Ground-state conditions on ⟨X⟩ for the transverse-field Ising ferromagnet on the tetragonal lattice, J = (−1, −0.6), h = 1.5

Spins 1/2 with Pauli matrices X, Y, Z sit on the infinite tetragonal lattice (square layers in a simple stack). Its 3D cell has one site (A), and A(1,0,0) is A shifted by (1,0,0) cells. Each cell's three bonds form two symmetry classes:
class 1, J₁ = −1: A–A(1,0,0), A–A(0,1,0) (in a layer, making sheets)
class 2, J₂ = −0.6: A–A(0,0,1) (between layers, making chains)
H = Σ J ZᵢZⱼ − h Σ Xᵢ counts each bond once, with h = 1.5. Bound x, the mean of ⟨X⟩ over the sites, from both sides, for every periodic state that has the least energy per site, e.

Bounds and ranges are rounded outwards (lower ends down, upper ends up). Widths and percentages come from the printed numbers.

Let z₁, z₂ be the means of ⟨ZZ⟩ over each class and x that of ⟨X⟩ over the sites. Then e = −2z₁ − 0.6 z₂ − 1.5 x. A ground state is stationary, ⟨[H, O]⟩ = 0 for any local O. It is also stable, ⟨P†[H, P]⟩ ≥ 0, as no local operator P can lower its energy (Bratteli–Kishimoto–Robinson). Both conditions are linear in the state, so they survive averaging over symmetries.

Call A site 0 and its neighbours A(1,0,0), A(−1,0,0), A(0,1,0), A(0,−1,0), A(0,0,1), A(0,0,−1) sites 1 to 6. Then
  [H, Z₀]/2i = 1.5 Y₀
  [H, Y₀]/2i = −1.5 Z₀ + X₀Z₁ + X₀Z₂ + X₀Z₃ + X₀Z₄ + 0.6 X₀Z₅ + 0.6 X₀Z₆
For P = aZ₀ + ibY₀, stability reads a²(1.5 x) + 2ab(1.5) + b²(1.5 x + 4z₁ + 1.2 z₂) ≥ 0 for all real a and b. So x > 0 and, since |⟨ZZ⟩| ≤ 1, the determinant gives 1.5 x² + 5.2 x ≥ 1.5. That alone proves x ≥ 0.267.
Stationarity of Y₀Z₁, with equivalent strings merged, is
  x + 1.5 ⟨Y₀Y₁⟩ − 1.5 z₁ + ⟨X₀Z₁Z₂⟩ + 2⟨X₀Z₁Z₃⟩ + 1.2 ⟨X₀Z₁Z₅⟩ = 0.

Any state bounds e from above. These repeat a unit along the given cell vectors, perhaps with commuting or disjoint gates on top, so that interval arithmetic can evaluate them on the infinite lattice.
optimized unit | repeated by | e ≤
one unentangled spin | (1,0,0) (0,1,0) (0,0,1) | −2.8163
one spin with 3 commuting gates exp(−iθSᶻSᶻ), one a bond, in local axes | (1,0,0) (0,1,0) (0,0,1) | −2.8173
one 15-site cluster | (2,0,−1) (1,0,2) (0,3,0) | −2.8169
one 15-site cluster joined by three 4-site and one 2-site gate | (2,0,−1) (1,0,2) (0,3,0) | −2.8172

The matrix ⟨P†Q⟩ over any list of operators is positive semidefinite in every state. A ground state averaged over symmetries keeps its energy, so entries can be equated under translations and 16 point operations, and many vanish or coincide by spin symmetries and time reversal. Optimizing over the remaining entries, or moments, is a semidefinite program, whose dual certificate is verified in interval arithmetic. The list is centred on A, with 1 included, and reach is the sum of an operator's sites' distances from the centre, in bonds. This positivity uses X, Y, Z to reach 2 (75); H's own bond strings to reach 1 (6); other Pauli strings on bonds to reach 1 (48); products of spins two steps apart to reach 2 (297). Stability uses X, Y, Z to reach 2 (75); bond strings to reach 1 (54). The equations come from those short products O of two listed operators whose commutator needs no new moment. Each row minimizes and maximizes x, and also e where no trial energy is assumed.
row | constraints | moments | equations | x | width, of the possible 2 | e | seconds for x
1 | positivity, and e at most the unentangled state's | 922 | 0 | 0.266 to 0.320 | 2.7% | ≥ −2.8181 | 4
2 | positivity, and e at most the best trial state's | 922 | 0 | 0.275 to 0.311 | 1.8% | ≥ −2.8181 | 5
3 | positivity and stationarity, with no trial state | 922 | 21 | −0.865 to 0.865 | 87% | −2.8180 to 2.8180 | 3
4 | row 3, and stability for P on one site | 922 | 21 | 0.288 to 0.865 | 29% | −2.8180 to −1.5203 | 4
5 | row 3, and stability for sums of one-site operators | 978 | 36 | 0.288 to 0.808 | 26% | −2.8180 to −1.6578 | 4
6 | row 5, with bond strings in those sums | 1234 | 96 | 0.291 to 0.796 | 25% | −2.8179 to −1.8055 | 7
7 | row 6 without stationarity | 1234 | 0 | 0.290 to 0.812 | 26% | −2.8181 to −1.7710 | 5
8 | row 6, and e at most the best trial state's | 1234 | 96 | 0.291 to 0.295 | 0.20% | ≥ −2.8179 | 8
9 | row 8 with longer lists | 3256 | 220 | 0.291 to 0.294 | 0.15% | ≥ −2.8177 | 59

Row 9 takes X, Y, Z to reach 3 (189); H's own bond strings to reach 5 (114) for positivity and X, Y, Z to reach 3 (189) for stability. The trial energy alone (row 2) leaves a window of 0.036, stability and stationarity alone (row 6) leave 0.505, and together (row 8) they leave 0.004. With no wavefunction at all, the conditions prove e ≤ −1.8055, which is weaker than even the unentangled state.

The rows' certificates aren't printed. Row 9 gives the best lower bound on e, and a trial state the best upper one. So −2.8177 ≤ e ≤ −2.8173. Quantum Monte Carlo on 1000 sites at temperature 1/10 gives an uncertified −2.8174 ± 0.0006.
The result is 0.291 ≤ x ≤ 0.294, from row 9. The unentangled state has 0.288, which is ruled out, and the best trial state has 0.291. Row 8 also bounds other symmetry-averaged means:
mean | proved range
z₁ | 0.913 to 0.916
z₂ | 0.912 to 0.916
ZZ on A–A(1,1,0) (2 steps apart) | 0.912 to 0.915
ZZ on A–A(1,0,1) (2 steps apart) | 0.912 to 0.915
ZZ on A–A(1,1,1) (3 steps apart) | 0.912 to 0.916
ZZ on A–A(2,1,0) (3 steps apart) | 0.911 to 0.916

At other fields, row 6 needs no trial state to give:
h | x | e | width of e's range, relative to its lower end
0.5 | 0.096 to 0.667 | −2.6241 to −0.8306 | 68%
1 | 0.193 to 0.735 | −2.6965 to −1.3351 | 50%
2 | 0.390 to 0.848 | −2.9896 to −2.2685 | 24%
2.5 | 0.492 to 0.890 | −3.2132 to −2.7327 | 15%
3.5 | 0.705 to 0.942 | −3.8247 to −3.6750 | 3.9%